The ground-state spin of spins 1 and 3/2 on a polyhedron of 10 triangles and 5 quadrilaterals

Sites 1, 3, 5, 6, 7, 9, 12 have spin s = 3/2; sites 2, 4, 8, 10, 11 have spin s = 1. H = Σ J Sᵢ·Sⱼ over 25 bonds:
J = 4 on 1–6, 3–6, 5–6, 6–7, 6–12
J = 2 on 1–2, 1–8, 2–3, 2–4, 2–8, 3–4, 4–5, 4–10, 5–10, 7–8, 7–11, 8–11, 10–11, 10–12, 11–12
J = 1 on 2–9, 4–9, 8–9, 9–10, 9–11
Without diagonalizing, which total spin from 1/2 to 31/2 has the least energy E(S)? M is the total Sᶻ.

Bounds, including those in the coupled state's steps, are rounded outwards (lower ones down, upper ones up). Differences and the percentage come from the printed bounds.

Lieb–Mattis fails on the loop 1–2–8–1, with its 3 antiferromagnetic bonds. A best collinear state turns 2, 4, 6, 8, 10, 11 down and frustrates 2–4, 2–8, 4–10, 8–11, 10–11, for an energy −92.5 + 2×10 = −72.5 and |M| = 5/2.

S(A) sums the spins on the sites A, and a ⊗ b → c gives the sizes of two spins and of their sum. In a coupled state Sᵢ acts as gᵢS(A) (projection theorem), with g = 1 at first. Joining A to B adds the energy K times the product S(A)·S(B), where K = Σ J gᵢgⱼ over the bonds between them:
  Align S(5,9,12) to 9/2: g = 1/3.
  Align S(6,8,11) to 7/2: g = 2/7 for s = 1 and 3/7 for s = 3/2, inner bonds 2×1 = 2.
  S(5,9,12) with S₁₀, 9/2 ⊗ 1 → 7/2: product (15.75 − 24.75 − 2)/2 = −5.5, K = 2×2×(1/3) + 1×(1/3) = 5/3, energy −55/6; g scales by (24.75 − 5.5)/15.75 = 11/9 and −2/9.
  S₃ with S(5,9,10,12), 3/2 ⊗ 7/2 → 5: product (30 − 3.75 − 15.75)/2 = 5.25, K = 0, energy 0; g scales by (3.75 + 5.25)/30 = 3/10 and 7/10.
  S(3,5,9,10,12) with S₄, 5 ⊗ 1 → 4: product (20 − 30 − 2)/2 = −6, K = 2×(3/10) + 2×(77/270) + 1×(77/270) + 2×(−7/45) = 103/90, energy −103/15; g scales by (30 − 6)/20 = 6/5 and −1/5.
  S₁ with S(3,4,5,9,10,12), 3/2 ⊗ 4 → 11/2: product (35.75 − 3.75 − 20)/2 = 6, K = 0, energy 0; g scales by (3.75 + 6)/35.75 = 3/11 and 8/11.
  S(1,3,4,5,9,10,12) with S₂, 11/2 ⊗ 1 → 9/2: product (24.75 − 35.75 − 2)/2 = −6.5, K = 2×(3/11) + 2×(72/275) + 2×(−8/55) + 1×(56/225) = 2542/2475, energy < −6.6759; g scales by (35.75 − 6.5)/24.75 = 13/11 and −2/11.
  S(1…5,9,10,12) with S₇, 9/2 ⊗ 3/2 → 6: product (42 − 24.75 − 3.75)/2 = 6.75, K = 0, energy 0; g scales by (24.75 + 6.75)/42 = 3/4 and 1/4.
  S(1…5,7,9,10,12) with S(6,8,11), 6 ⊗ 7/2 → 5/2: product (8.75 − 42 − 15.75)/2 = −24.5, K > 2.526454, energy < −61.8981.
So min E ≤ 2 − 55/6 − 103/15 − 6.6759 − 61.8981 < −82.607, with S = 5/2. A matrix-product state certifies E(5/2) ≤ −85.527. Any sector with a lower bound above that is out.

Split H − (15/2)M into solvable pieces and their symmetry images, whose minima add up to a lower bound. M′ is a piece's own M:
  (1/8) S₂·S(1,9) − (3/8)M′ is least at 1 ⊗ 3 → 2: (1/8)×(−4) − (3/8)×2 = −5/4 [10 images]
  (3/10) S₆·S(1,5) − (3/4)M′ is least at 3/2 ⊗ 3 → 3/2: (3/10)×(−6) − (3/4)×(3/2) = −117/40; likewise S₆·S(1,12), S₆·S(3,7), S₆·S(3,12) and S₆·S(5,7)
  (3/16) S₆·S(1,3,5) − (3/4)M′ is least at 3/2 ⊗ 9/2 → 3: (3/16)×(−33/4) − (3/4)×3 = −243/64; likewise S₆·S(1,3,7), S₆·S(1,7,12), S₆·S(3,5,12) and S₆·S(5,7,12)
  (227/80) S₆·S(1,3,5,7,12) is least at 3/2 ⊗ 15/2 → 6: (227/80)×(−51/4) = −11577/320
  (7/8) S(1,2,8)² − (21/8)M′ is least at spin 1/2: (7/8)×(3/4) − (21/8)×(1/2) = −21/32; likewise S(2,3,4)², S(4,5,10)², S(7,8,11)² and S(10,11,12)²
  (1/8) S(2,4,9)² − (3/8)M′ is least at spin 1/2: (1/8)×(3/4) − (3/8)×(1/2) = −3/32; likewise S(2,8,9)², S(4,9,10)², S(8,9,11)² and S(9,10,11)²
  (1/8) S(1,9)·S(2,8) − (3/8)M′ is least at 3 ⊗ 2 → 2: (1/8)×(−6) − (3/8)×2 = −3/2; likewise S(2,4)·S(3,9), S(4,10)·S(5,9), S(7,9)·S(8,11) and S(9,12)·S(10,11)
Bonds in several pieces get their full J: 7/4 + 2×1/8 = 2 on 1–2; 227/80 + 2×3/10 + 3×3/16 = 4 on 1–6; 7/4 + 1/4 = 2 on 2–4; 2×1/4 + 4×1/8 = 1 on 2–9 (and bonds equivalent by symmetry). The pieces' fields total 21/8 + 5×3/4 + 3×3/8 = 15/2 on 1, 3, 5, 7, 12; 2×21/8 + 6×3/8 = 15/2 on 2, 4, 8, 10, 11; 10×3/4 = 15/2 on 6; 20×3/8 = 15/2 on 9. Subtract the squares' s(s+1) terms, 155/4. The sum is −10×5/4 − 5×117/40 − 5×243/64 − 11577/320 − 5×21/32 − 5×3/32 − 5×3/2 − 155/4 = −10583/80, so at M = S, E(S) ≥ −10583/80 + (15/2)S. That reaches −85.527 at S ≈ 6.23, and excludes S ≥ 13/2.

A moment bound minimizes ⟨H⟩ requiring only ⟨O†O⟩ ≥ 0 for spin polynomials O of a given degree (at degree 3, scalars and vectors on connected sites), and that S² acts as S(S+1) in the moments used. Optimality adds two facts about a sector's lowest state: ⟨[H, Sᵢ·Sⱼ×Sₖ]⟩ = 0, and ⟨[O, [H, O]]⟩ ≥ 0 for O = Σ c Sᵢ·Sⱼ. Certified bounds on E(S) (costs are for S = 5/2), with a dash where one wasn't run:
S | multiplets | degree 1 (12 moments, <0.1 s) ≥ | degree 2 (275, 0.1 s) ≥ | + optimality (275, 0.5 s) ≥ | + degree 3 (2308, 9 s) ≥ | trial ≤
1/2 | 33,365 | −111.183 | −76.593 | – | – | –
3/2 | 59,682 | −118.724 | −81.151 | −81.086 | −80.789 | −80.742
5/2 | 74,243 | −123.681 | −85.771 | −85.726 | −85.545 | −85.527
7/2 | 75,991 | −123.261 | −85.128 | −84.977 | −84.166 | −83.916
9/2 | 67,326 | −121.305 | −82.656 | – | – | –
11/2 | 52,686 | −117.834 | −78.508 | – | – | –
The spins not listed are already excluded.

Degree 1 removes none; degree 2 removes S = 1/2, 3/2, 7/2, 9/2 and 11/2. E(5/2) is enclosed to 0.018 (0.021% of 85.527). So the ground state has S = 5/2, as the collinear state suggests. The lowest level of another spin lies between −84.166 + 85.527 = 1.361 and −83.916 + 85.545 = 1.629 higher.

Uncertified mean ⟨Sᶻᵢ⟩ at M = S = 5/2 in the last relaxation (trial state in brackets): 1.14 (1.15) on {1,3,5,7,12}, −0.68 (−0.68) on {2,4,8,10,11}, −1.05 (−1.05) on {6}, 1.23 (1.23) on {9}. Over all sites they add up to M, apart from rounding.